⁵⁸Ni in Elliott's model with Majorana exchange and pairing: Casimir bounds

⁵⁸Ni is modelled as eight protons and ten neutrons in the pf shell, a finite basis of ten oscillator orbitals, outside ⁴⁰Ca. In MeV,
H = −0.01 Q·Q − 0.2 M − 0.2 P,
where Q = Σ √(16π/5) r²Y₂ is Elliott's quadrupole operator within the shell (oscillator length 1), M sums the exchange of positions over all pairs, and P is isovector pairing, which has the eigenvalue 10 on one fully coherent L = S = 0 pair. Bound the ground-state energy E.

After allowing for any numerical error, bounds are rounded outwards (lower ones down, upper ones up). Gaps come from the printed numbers.

E is at least the sum of the terms' separate minima, which group theory bounds. Q·Q = 4C − 3L(L + 1) ≤ 4C, with the SU(3) Casimir C = λ² + μ² + λμ + 3λ + 3μ. The orbital symmetry is a Young diagram of 18 boxes, with at most four columns (for the four spin–isospin states), the first two holding at least 10. Its greatest C comes from giving its rows to orbitals (n_z, n_x, n_y) in an extreme order, with λ = Σ(n_z − n_x) and μ = Σ(n_x − n_y). For [4 4 4 4 2],
4·(3,0,0) + 4·(2,1,0) + 4·(2,0,1) + 4·(1,2,0) + 2·(1,1,1) = (34, 14, 6), so (λ, μ) = (20, 8) and C = 708.
Another order gives 4·(3,0,0) + 4·(2,1,0) + 4·(1,2,0) + 4·(2,0,1) + 2·(0,3,0) = (32, 18, 4), so (λ, μ) = (14, 14) and C = 672.
Another order gives 4·(3,0,0) + 4·(2,1,0) + 4·(1,2,0) + 4·(0,3,0) + 2·(2,0,1) = (28, 24, 2), so (λ, μ) = (4, 22) and C = 666.
M is fixed by the diagram, as pairs in a row minus pairs in a column: 25 − 32 = −7.
The best eight of the 53 diagrams are:
diagram | quanta | (λ, μ) | C | M | −0.04 C − 0.2 M
[4 4 4 4 2] | (34, 14, 6) | (20, 8) | 708 | −7 | −26.92
[4 4 4 4 1 1] | 4·(3,0,0) + 4·(2,1,0) + 4·(2,0,1) + 4·(1,2,0) + (1,1,1) + (1,0,2) = (34, 13, 7) | (21, 6) | 684 | −9 | −25.56
[4 4 4 3 3] | 4·(3,0,0) + 4·(2,1,0) + 4·(2,0,1) + 3·(1,2,0) + 3·(1,1,1) = (34, 13, 7) | (21, 6) | 684 | −9 | −25.56
[4 4 4 3 2 1] | 4·(3,0,0) + 4·(2,1,0) + 4·(2,0,1) + 3·(1,2,0) + 2·(1,1,1) + (1,0,2) = (34, 12, 8) | (22, 4) | 666 | −12 | −24.24
[4 4 4 2 2 2] | 4·(3,0,0) + 4·(2,1,0) + 4·(2,0,1) + 2·(1,2,0) + 2·(1,1,1) + 2·(1,0,2) = (34, 10, 10) | (24, 0) | 648 | −15 | −22.92
[4 4 4 3 1 1 1] | 4·(3,0,0) + 4·(2,1,0) + 4·(2,0,1) + 3·(1,2,0) + (1,1,1) + (1,0,2) + (0,3,0) = (33, 14, 7) | (19, 7) | 621 | −15 | −21.84
[4 4 3 3 3 1] | 4·(3,0,0) + 4·(2,1,0) + 3·(2,0,1) + 3·(1,2,0) + 3·(1,1,1) + (1,0,2) = (33, 13, 8) | (20, 5) | 600 | −15 | −21
[4 4 4 2 2 1 1] | 4·(3,0,0) + 4·(2,1,0) + 4·(2,0,1) + 2·(1,2,0) + 2·(1,1,1) + (1,0,2) + (0,3,0) = (33, 13, 8) | (20, 5) | 600 | −17 | −20.6

The SO(5) quasi-spin Casimir gives P = (18 − v)(28 − v)/8 + [t(t + 1) − T(T + 1)]/2, when v nucleons of isospin t are unpaired. For T ≥ 1, its greatest values are 62 at (v, t, T) = (0, 0, 1), 57 at (0, 0, 3), 52 at (2, 1, 1), 50 at (2, 1, 2) and 49 at (2, 0, 2). Together, E ≥ −26.92 − 0.2·62 = −39.32 MeV.

The density-matrix conditions DQG (⟨O†O⟩ ≥ 0 for O quadratic in the nucleon operators) and T1, T2 (⟨O†O + OO†⟩ ≥ 0 for cubic O), averaged over isospin with ⟨T²⟩ ≥ 2, treat the terms together. The caps Q·Q ≤ 2832, M ≤ −7 and P ≤ 62 can be added to them. Gaps to the best upper bound are shares of the quadrupole energy's cap, 28.32 MeV, and the relaxations' means are uncertified.
method | bound | gap | ⟨Q·Q⟩ | ⟨M⟩ | ⟨P⟩ | time
separate minima | ≥ −39.32 | 40% | – | – | – | –
DQG | ≥ −58.25 | 107% | 4722.91 | −5.50 | 60.56 | 0.2 s
DQG, caps | ≥ −39.32 | 40% | 2832.00 | −7.00 | 62.00 | 0.2 s
DQG, T1, T2 | ≥ −34.56 | 24% | 2822.12 | −6.73 | 38.41 | 29 s
DQG, T1, T2, caps | ≥ −34.55 | 24% | 2822.53 | −7.00 | 38.58 | 28 s
Hartree–Fock | ≤ −27.87 | – | 2667.85 | −7.01 | 13.00 | 0.3 s

The DQG optimum exceeds Q·Q's cap by 1890.91 and M's cap by 1.5. Adding one cap alone raises its bound to −39.63 for Q·Q and −57.80 for M, and the other changes nothing to these digits. With T1 and T2, the optimum exceeds M's cap by 0.27. In the best trial state, the terms fall short of their caps by 0.01·(2832 − 2667.85) ≈ 1.64 MeV (Q·Q), 0.2·(−7 − (−7.01)) ≈ 0.002 MeV (M) and 0.2·(62 − 13.00) ≈ 9.80 MeV (P). In all, −34.55 ≤ E ≤ −27.87 MeV, with the lower bound from the row for DQG, T1, T2 and caps, whose own certificate isn't printed. Since no other term can pass its cap, the ground state has ⟨Q·Q⟩ ≥ (27.87 − 0.2·(−7) − 0.2·62)/0.01 ≥ 1687.